Handy–Bessis bounds for the potential r (two dimensions, ℓ = 2)

A particle in two dimensions has H = ½p² + V(r), with V = r and ħ = m = 1. Its angular momentum is ℓ = 2. Bound the lowest level of this sector, E₀.

Bounds, including derived ones, are rounded outwards (lower ones down, upper ones up). Widths and widening factors come from the printed numbers.

The reduced radial function u obeys −0.5u″ + Uu = Eu, with U = 1.875r⁻² + r, and vanishes at the origin like r^(5/2). The lowest state has no node, so μₜ = ∫rᵗ Gu dr, with G = r^(5/2), are the moments of a positive measure. For a test function Gh, (H − E)Gh = GR with
  R = −0.5h″ − 2.5r⁻¹h′ + (r − E)h.
At E = E₀, ∫GRu dr = 0. Taking h = rᵗ gives
  μₜ₊₁ − Eμₜ − 0.5t(t + 4)μₜ₋₂ = 0
With μ₀ = 1, in terms of E and μ₋₁,
  μ₁ = E
  μ₂ = E² + 2.5μ₋₁
  μ₃ = 6 + E³ + 2.5Eμ₋₁
  μ₄ = 16.5E + E⁴ + 2.5E²μ₋₁
  μ₅ = 32.5E² + E⁵ + 40μ₋₁ + 2.5E³μ₋₁

Their Hankel matrix must be positive, also when weighted by r⁻¹. For instance,
  μ₋₁μ₁ − 1 = −1 + Eμ₋₁ ≥ 0
  μ₂ − μ₁² = 2.5μ₋₁ ≥ 0
Where that fails, some h has R > 0, which the integral above forbids at E₀. At E = 2.9,
  h = r⁵ + 100r⁴ − 2000r³ + 14100r² − 43900r + 51890
  h′ = 5r⁴ + 400r³ − 6000r² + 28200r − 43900
  h″ = 20r³ + 1200r² − 12000r + 28200
  R = r⁶ + 97.1r⁵ − 2290r⁴ + 19877.5r³ − 86390r² + 200200r − 235081 + 109750r⁻¹
R is positive for r > 0, with minimum 85 at r ≈ 1.71. As h > 0 too, the local energy E + R/h exceeds E, and E₀ > 2.9 (Barta).
At E = 3.15,
  h = r⁷ + 1000r⁶ − 22000r⁵ + 190000r⁴ − 790000r³ + 1450000r² − 305000r − 1632000
  h′ = 7r⁶ + 6000r⁵ − 110000r⁴ + 760000r³ − 2370000r² + 2900000r − 305000
  h″ = 42r⁵ + 30000r⁴ − 440000r³ + 2280000r² − 4740000r + 2900000
  R = r⁸ + 996.85r⁷ − 25150r⁶ + 259261.5r⁵ − 1418500r⁴ + 4433500r³ − 7912500r² + 7623750r − 3559200 + 762500r⁻¹
R is positive for r > 0, with minimum 700 at r ≈ 2.26. Here h changes sign at r ≈ 3.63. Kept only where h < 0, so that hR < 0, the test function is a trial state of energy below E, so E₀ < 3.15.
The table has the best bounds found as more moments are used, each with an exactly checked h. Diagonalization guides the search for E. The interval's width is relative to the first excitation energy in this sector, E₁ − E₀ ≈ 1.15.

moments up to | matrix size | E₀ | width | seconds
r² | 2 | none | — | 0.06
r⁴ | 3 | ≥ 2.54 | — | 0.03
r⁶ | 4 | [2.93, 4.22] | 1.1 | 0.04
r⁸ | 5 | [3.007, 3.12] | 0.098 | 0.04
r¹⁰ | 6 | [3.007, 3.038] | 0.027 | 0.04
r¹² | 7 | [3.0266, 3.0309] | 0.0037 | 0.04
r¹⁴ | 8 | [3.02965, 3.0309] | 0.0011 | 0.06
r¹⁶ | 9 | [3.029927, 3.03008] | 1.3×10⁻⁴ | 0.06
r²⁰ | 11 | [3.0299546, 3.0299590] | 3.8×10⁻⁶ | 0.1
r²⁴ | 13 | [3.02995803, 3.02995816] | 1.1×10⁻⁷ | 0.1

With moments up to r¹⁰: leaving out the matrix weighted by r⁻¹ widens the interval to [3.007, 3.050], by a factor of 1.4. Any positive factor may multiply both the measure and the test function, which changes the recursion. With moments up to r¹⁰, and factors scaled to the diagonalized state's size:

factor | E₀ | width
exp(−0.6r) | [3.0286, 3.0336] | 0.0043
exp(−1.5r) | [3.0291, 3.03006] | 8.3×10⁻⁴
exp(−4r) | [3.0291, 3.0311] | 0.0017

With the factor exp(−1.5r),
  R = −0.5h″ + (1.5 − 2.5r⁻¹)h′ + (r − 1.125 + 3.75r⁻¹ − E)h
  μₜ₊₁ − [1.125 + E]μₜ + 0.75(2t + 5)μₜ₋₁ − 0.5t(t + 4)μₜ₋₂ = 0
At E = 3.013,
  h = r⁵ + 200r⁴ − 1700r³ + 3400r² + 1240r + 2400
  h′ = 5r⁴ + 800r³ − 5100r² + 6800r + 1240
  h″ = 20r³ + 2400r² − 10200r + 6800
  R = r⁶ + 195.862r⁵ − 2516.35r⁴ + 12362.1r³ − 30054.2r² + 38068.88r − 23821.2 + 5900r⁻¹
R is positive for r > 0, with minimum 14 at r ≈ 1.92. Also h > 0, so E₀ > 3.013.
At E = 3.035,
  h = r⁷ + 200r⁶ − 2500r⁵ + 9000r⁴ − 3000r³ − 14500r² − 45700r − 28900
  h′ = 7r⁶ + 1200r⁵ − 12500r⁴ + 36000r³ − 9000r² − 29000r − 45700
  h″ = 42r⁵ + 6000r⁴ − 50000r³ + 108000r² − 18000r − 29000
  R = r⁸ + 195.84r⁷ − 3317.75r⁶ + 21911.5r⁵ − 74565r⁴ + 141980r³ − 154130r² + 94837r − 32701 + 5875r⁻¹
R is positive for r > 0, with minimum 21 at r ≈ 2.46. Here h changes sign at r ≈ 4.82, so E₀ < 3.035.

moments up to | E₀ with this factor | width | seconds
r² | ≥ 2.79 | — | 0.02
r⁴ | [2.86, 3.12] | 0.23 | 0.03
r⁶ | [3.018, 3.058] | 0.035 | 0.03
r⁸ | [3.0282, 3.0333] | 0.0044 | 0.04
r¹⁰ | [3.0291, 3.03006] | 8.3×10⁻⁴ | 0.04
r¹² | [3.029936, 3.03006] | 1.1×10⁻⁴ | 0.05
r¹⁴ | [3.029951, 3.0299608] | 8.5×10⁻⁶ | 0.07
r¹⁶ | [3.0299574, 3.02995830] | 7.8×10⁻⁷ | 0.07
r²⁰ | [3.02995804, 3.02995807] | 2.6×10⁻⁸ | 0.1

Perturbation theory about the Coulomb potential −3.75/r, whose lowest state is r^(5/2) exp(−1.5r), multiplies that state by 1 + h₁ + h₂ + …, with
  h₁ = (9r − 2r²)/6
  h₂ = (625r² − 292r³ + 36r⁴)/648
Its partial sums, of the terms as rounded, compare with the best bounds on E₀ as follows.

order | energy term | sum | (sum − nearer bound)/(E₁ − E₀)
0 and 1 | 3.125 | 3.1250 | 0.083
2 | −35/216 ≈ −0.1620 | 2.9630 | −0.058
3 | 38/243 ≈ 0.1564 | 3.1194 | 0.078
4 | −6386/19683 ≈ −0.3244 | 2.7950 | −0.20
5 | 65570/59049 ≈ 1.1104 | 3.9054 | 0.76
6 | ≈ −4.6947 | −0.7893 | −3.3

Let E* be the lowest level for ℓ = 3. With test functions r^(7/2) exp(−1.5r) h,
  R = −0.5h″ + (1.5 − 3.5r⁻¹)h′ + (r − 1.125 + 5.25r⁻¹ − E)h
  μₜ₊₁ − [1.125 + E]μₜ + 0.75(2t + 7)μₜ₋₁ − 0.5t(t + 6)μₜ₋₂ = 0
  μ₋₁ = (9 + 8E − 8μ₁)/42
  μ₂ = (−144 + 16E + 11μ₁ + 24Eμ₁)/24
  μ₃ = (240 − 1008E + 128E² − 1485μ₁ + 304Eμ₁ + 192E²μ₁)/192
At E = 3.67,
  h = r⁵ + 1000r⁴ − 9000r³ + 20000r² + 4000r + 13700
  h′ = 5r⁴ + 4000r³ − 27000r² + 40000r + 4000
  h″ = 20r³ + 12000r² − 54000r + 40000
  R = r⁶ + 995.205r⁵ − 13782.25r⁴ + 74377.5r³ − 199650r² + 281020r − 198691.5 + 57925r⁻¹
R is positive for r > 0, with minimum 78 at r ≈ 2.13. Also h > 0, so E* > 3.67.
At E = 3.73,
  h = r⁵ − 18r⁴ + 106r³ − 180r² − 130r
  h′ = 5r⁴ − 72r³ + 318r² − 360r − 130
  h″ = 20r³ − 216r² + 636r − 360
  R = r⁶ − 22.855r⁵ + 206.14r⁴ − 924.63r³ + 2137.4r² − 2284.85r + 562.5 + 455r⁻¹
R is positive for r > 0, with minimum 1.3 at r ≈ 1.76. Here h changes sign at r ≈ 5.18, so E* < 3.73.
Moments up to r²⁰ put E* in [3.69718955, 3.69718958], and E* − E₀ in [0.66723148, 0.66723154].